The three lowest ³D° levels of Li⁺, with the repulsion screened at κ = 0.1

Two electrons move in continuous space around a fixed nucleus of charge 3. In atomic units,
H = p₁²/2 + p₂²/2 − 3/r₁ − 3/r₂ + exp(−0.1r₁₂)/r₁₂.
The ³D° sector has L = 2, odd parity and antisymmetry in the positions of 1 and 2. It has no s orbitals, so its continuum starts at E∞ = −1.125, the 2p energy of Li²⁺. Enclose its lowest levels E₁ ≤ E₂ ≤ E₃, relative to the binding energies Bₖ = E∞ − Eₖ, taking the bound on E₄ from a homotopy.

Bounds and the final ranges are rounded outwards (lower ends down, upper ends up), but Ritz values along the path to the nearest. Gaps, shortfalls and margins come from the printed numbers, unless stated otherwise.

The start. Dropping exp(−0.1r₁₂)/r₁₂ leaves the hydrogenic H(0), whose lowest ³D° levels are at least −1.6250 (2p3d), −1.4063 (2p4d), −1.3050 (2p5d), −1.2500 (2p6d), −1.2169 (2p7d), −1.1954 (2p8d), −1.1806 (2p9d), −1.1700 (2p10d), −1.1622 (2p11d), −1.1563 (2p12d) and −1.1517 (2p13d).

The homotopy. H(t) = H(0) + t × exp(−0.1r₁₂)/r₁₂ increases with t, so a lower bound on a level holds for all later t. Each step picks a t at which level j is still under the known bound ρ on level j + 1, and bounds level j by Temple's inequality, Eⱼ ≥ ⟨H⟩ − σ²/(ρ − ⟨H⟩), for a function of 179 terms with variance σ². It starts from H(0)'s level 5, and rounds each bound down:
t | known | ⟨H(t)⟩ | σ² | new
1 | E₅ ≥ −1.2169 | −1.22379 | 6.62e-8 | E₄ ≥ −1.2238
So the index falls from 5 to 4, and that level's Ritz value at t = 1 is −1.2238.

The lowest Ritz values along the path, in the homotopy's space of 179 terms:
t | E₁ | E₂ | E₃ | E₄
0 | −1.6250 | −1.4063 | −1.3050 | −1.2500
0.25 | −1.5701 | −1.3809 | −1.2919 | −1.2427
0.5 | −1.5202 | −1.3578 | −1.2800 | −1.2359
0.75 | −1.4754 | −1.3371 | −1.2691 | −1.2296
1 | −1.4355 | −1.3185 | −1.2592 | −1.2238

Temple and Lehmann. Take the bound on E₄ as ρ = −1.2238. No level lies between E₃ and ρ, so (H − E₃)(H + 1.2238) ≥ 0. Any ψ with ⟨H⟩ < −1.2238 and variance σ² then gives E₃ ≥ ⟨H⟩ − σ²/(−1.2238 − ⟨H⟩). Temple's bound uses the third Rayleigh–Ritz function, and Lehmann's the function that maximizes the right-hand side, among
ψ = [Aw₂P(Ω) + Aw₁P(Ω − 2)] exp(−1.5r₁ − 0.4r₂) + Aw₂P(Ω − 2) exp(−2.2r₁ − 2.2r₂) − (1 ↔ 2),
where wⱼ = xⱼ + iyⱼ, A = w₁z₂ − z₁w₂, and each P(n) is any polynomial of degree n in r₁, r₂, r₁₂ (absent for n < 0). The table gives the Ritz upper bound, that function's variance, the two lower bounds, and the gap from Lehmann to Ritz.
Ω | terms | Ritz | σ² | Temple | Lehmann | gap/B₃ | seconds
1 | 4 | −0.56 | 0.141 | – | – | – | 0.03
2 | 12 | −1.255 | 6.38e-4 | −1.276 | −1.268 | 0.097 | 0.09
3 | 28 | −1.2589 | 5.07e-4 | −1.274 | −1.2613 | 0.018 | 0.2
4 | 55 | −1.25916 | 2.15e-4 | −1.2653 | −1.25966 | 0.0037 | 0.4
5 | 96 | −1.259218 | 4.62e-5 | −1.2606 | −1.259253 | 2.6e-4 | 0.9
6 | 154 | −1.259228 | 6.50e-6 | −1.25942 | −1.259247 | 1.4e-4 | 2
Up to Ω = 1 the Ritz value exceeds −1.2238, so no lower bound is given. Interval arithmetic certifies −1.259247 ≤ E₃ ≤ −1.259228, and the upper bound gives the scale B₃ ≈ 0.1342.

A certificate of 10 terms:
ψ = (r₂ + 0.155r₁₂ − 0.263r₂² − 0.0312r₂r₁₂ + 0.015r₂³ + 0.00139r₂²r₁₂) Aw₂ exp(−1.5r₁ − 0.4r₂) + (0.136 − 0.0149r₂) Aw₁ exp(−1.5r₁ − 0.4r₂) + (6.43r₂ + 6.03r₁) Aw₂ exp(−2.2r₁ − 2.2r₂) − (1 ↔ 2)
has ⟨H⟩ ≈ −1.24563 and σ² ≈ 3.44e-4. Subtracting 3.44e-4/0.02183 gives E₃ ≥ −1.2614, which is 0.016 B₃ short of the upper bound. Refitting without each term in turn, with unrounded coefficients, multiplies the shortfall by 5.7, 1.2, 8.6, 1.2, 13, 1.2, 1.1, 1.0, 1.1, 1.1.

What mattered for E₃. With the space at Ω = 5 restricted in one way at a time, the unrounded bounds lie this far from the unrounded Ritz value at Ω = 6, in units of B₃:
restriction | terms | Ritz above | Lehmann below
full space | 96 | 7.7e-5 | 1.8e-4
without exp(−2.2r₁ − 2.2r₂) | 76 | 4.5e-4 | 2.9e-4
no r₁₂ in P | 41 | 0.0033 | 0.0011
even powers of r₁₂ in P | 60 | 7.9e-4 | 4.1e-4
P linear in r₁₂ | 68 | 9.6e-5 | 2.1e-4
P quadratic in r₁₂ | 84 | 7.8e-5 | 1.8e-4
only the factor Aw₂ | 76 | 1.5e-4 | 1.9e-4

Level 2. The lower bound on E₃, rounded down, now serves as ρ = −1.2593, with
ψ = [Aw₂P(Ω) + Aw₁P(Ω − 2)] exp(−1.5r₁ − 0.65r₂) + Aw₂P(Ω − 2) exp(−2.2r₁ − 2.2r₂) − (1 ↔ 2).
Ω | terms | Ritz | σ² | Temple | Lehmann | gap/B₂ | seconds
1 | 4 | −1.307 | 0.00521 | −1.42 | −1.402 | 0.49 | 0.02
2 | 12 | −1.3181 | 5.31e-4 | −1.3272 | −1.3255 | 0.038 | 0.06
3 | 28 | −1.31851 | 6.63e-5 | −1.3197 | −1.31933 | 0.0042 | 0.1
4 | 55 | −1.318533 | 6.98e-6 | −1.31866 | −1.318614 | 4.2e-4 | 0.2
5 | 96 | −1.31853528 | 5.65e-7 | −1.3185449 | −1.3185411 | 3.0e-5 | 0.5
6 | 154 | −1.318535357 | 3.01e-8 | −1.31853587 | −1.31853565 | 1.5e-6 | 1
So −1.31853565 ≤ E₂ ≤ −1.318535357, and the upper bound gives the scale B₂ ≈ 0.1935.

A certificate of 9 terms:
ψ = (1 − 0.28r₂ + 0.13r₁₂ + 0.051r₂² − 0.0044r₁r₂ − 0.032r₂r₁₂ + 0.004r₁r₁₂ − 0.005r₂³ + 0.00077r₂r₁₂²) Aw₂ exp(−1.5r₁ − 0.65r₂) − (1 ↔ 2)
has ⟨H⟩ ≈ −1.31706 and σ² ≈ 2.73e-4. Subtracting 2.73e-4/0.05776 gives E₂ ≥ −1.3218, which is 0.017 B₂ short of the upper bound. Refitted without each term in turn, the shortfall grows by factors of 5.4, 2.4, 2.6, 1.8, 1.1, 2.0, 1.1, 2.5, 1.4.

Uncertified moments of three trial functions for E₂, where a cusp is the mean logarithmic slope of ψ/A at contact:
function | Ritz, Ω = 2 | Lehmann, Ω = 2 | Ritz, Ω = 6
⟨r₁⟩ = ⟨r₂⟩ | 5.400 | 5.428 | 5.513
⟨r₁₂⟩ | 9.318 | 9.372 | 9.535
⟨1/r₁₂⟩ | 0.1381 | 0.1356 | 0.1355
cusp in r₁ (Kato's value: −1.5) | −1.507 | −1.504 | −1.500

Level 1. The lower bound on E₂, rounded down, now serves as ρ = −1.319, with
ψ = [Aw₂P(Ω) + Aw₁P(Ω − 2)] exp(−1.5r₁ − 1.1r₂) + Aw₂P(Ω − 2) exp(−2.2r₁ − 2.2r₂) − (1 ↔ 2).
Ω | terms | Ritz | σ² | Temple | Lehmann | gap/B₁ | seconds
0 | 1 | −1.3636 | 0.0397 | −2.26 | −2.26 | 2.9 | 0.02
1 | 4 | −1.4246 | 0.00686 | −1.490 | −1.459 | 0.11 | 0.02
2 | 12 | −1.4344 | 0.00124 | −1.446 | −1.4364 | 0.0064 | 0.09
3 | 28 | −1.43541 | 1.35e-4 | −1.4366 | −1.43555 | 4.5e-4 | 0.2
4 | 55 | −1.4354817 | 8.18e-6 | −1.435552 | −1.4354885 | 2.2e-5 | 0.4
5 | 96 | −1.43548447 | 3.53e-7 | −1.4354876 | −1.43548490 | 1.4e-6 | 1
At Ω = 2, by the unrounded values, Lehmann gives up about 0.0016 in ⟨H⟩ to cut σ² from 0.00124 to 4.05e-4. So −1.43548490 ≤ E₁ ≤ −1.43548447, and the upper bound gives the scale B₁ ≈ 0.3105.

A certificate of 8 terms:
ψ = (r₂ + 0.25r₁₂ − 0.1r₁r₂ + 0.09r₁r₁₂ + 0.03r₂³) Aw₂ exp(−1.5r₁ − 1.1r₂) + (1.1 − 0.25r₂) Aw₁ exp(−1.5r₁ − 1.1r₂) + (0.85) Aw₂ exp(−2.2r₁ − 2.2r₂) − (1 ↔ 2)
has ⟨H⟩ ≈ −1.43440 and σ² ≈ 2.44e-4. Subtracting 2.44e-4/0.1154 gives E₁ ≥ −1.4366, which is 0.0036 B₁ short of the upper bound. Refitted without each term in turn, the shortfall grows by factors of 21, 4.9, 3.5, 2.9, 10, 7.3, 3.5, 1.4.

Where the slack in E₁ is. By quadrature, each range of the larger distance holds these shares of the Ritz function's probability and variance:
max(r₁, r₂) | probability at Ω = 4 | σ² at Ω = 2 | σ² at Ω = 4
below 0.7 | < 0.1% | 9.7% | 22.9%
0.7 to 2 | 2.0% | 47.9% | 30.7%
2 to 5 | 56.5% | 26.1% | 24.1%
5 to 10 | 40.5% | 14.5% | 16.0%
above 10 | 1.0% | 1.8% | 6.3%

What the starting level buys:
start at t = 0 | steps in t | E₄ ≥ | margin over E₃'s upper bound, in B₃
E₄ ≥ −1.25 | none | −1.25 | 0.069
E₅ ≥ −1.2169 | 1 | −1.2238 | 0.26
E₆ ≥ −1.1954 | 1, 1 | −1.2238 | 0.26
E₇ ≥ −1.1806 | 1, 1, 1 | −1.2238 | 0.26
E₈ ≥ −1.17 | 1, 1, 1, 1 | −1.2238 | 0.26
E₉ ≥ −1.1622 | 1, 1, 1, 1, 1 | −1.2238 | 0.26
E₁₀ ≥ −1.1563 | 1, 1, 1, 1, 1, 1 | −1.2238 | 0.26
E₁₁ ≥ −1.1517 | 1, 1, 1, 1, 1, 1, 1 | −1.2238 | 0.26

What follows. One unit of energy is about 27.211 eV, and the approximate values come from the lower ends. The last 2 columns show how far each lower bound falls short of the best upper one, divided by that level's scale.
k | Bₖ | ≈ Bₖ in eV | H(0) | Lehmann
1 | 0.31048447 to 0.31048490 | 8.45 | 0.61 | 1.4e-6
2 | 0.193535357 to 0.193535650 | 5.27 | 0.45 | 1.5e-6
3 | 0.134228 to 0.134247 | 3.65 | 0.34 | 1.4e-4
The fourth ³D° level is bound by at most 0.099.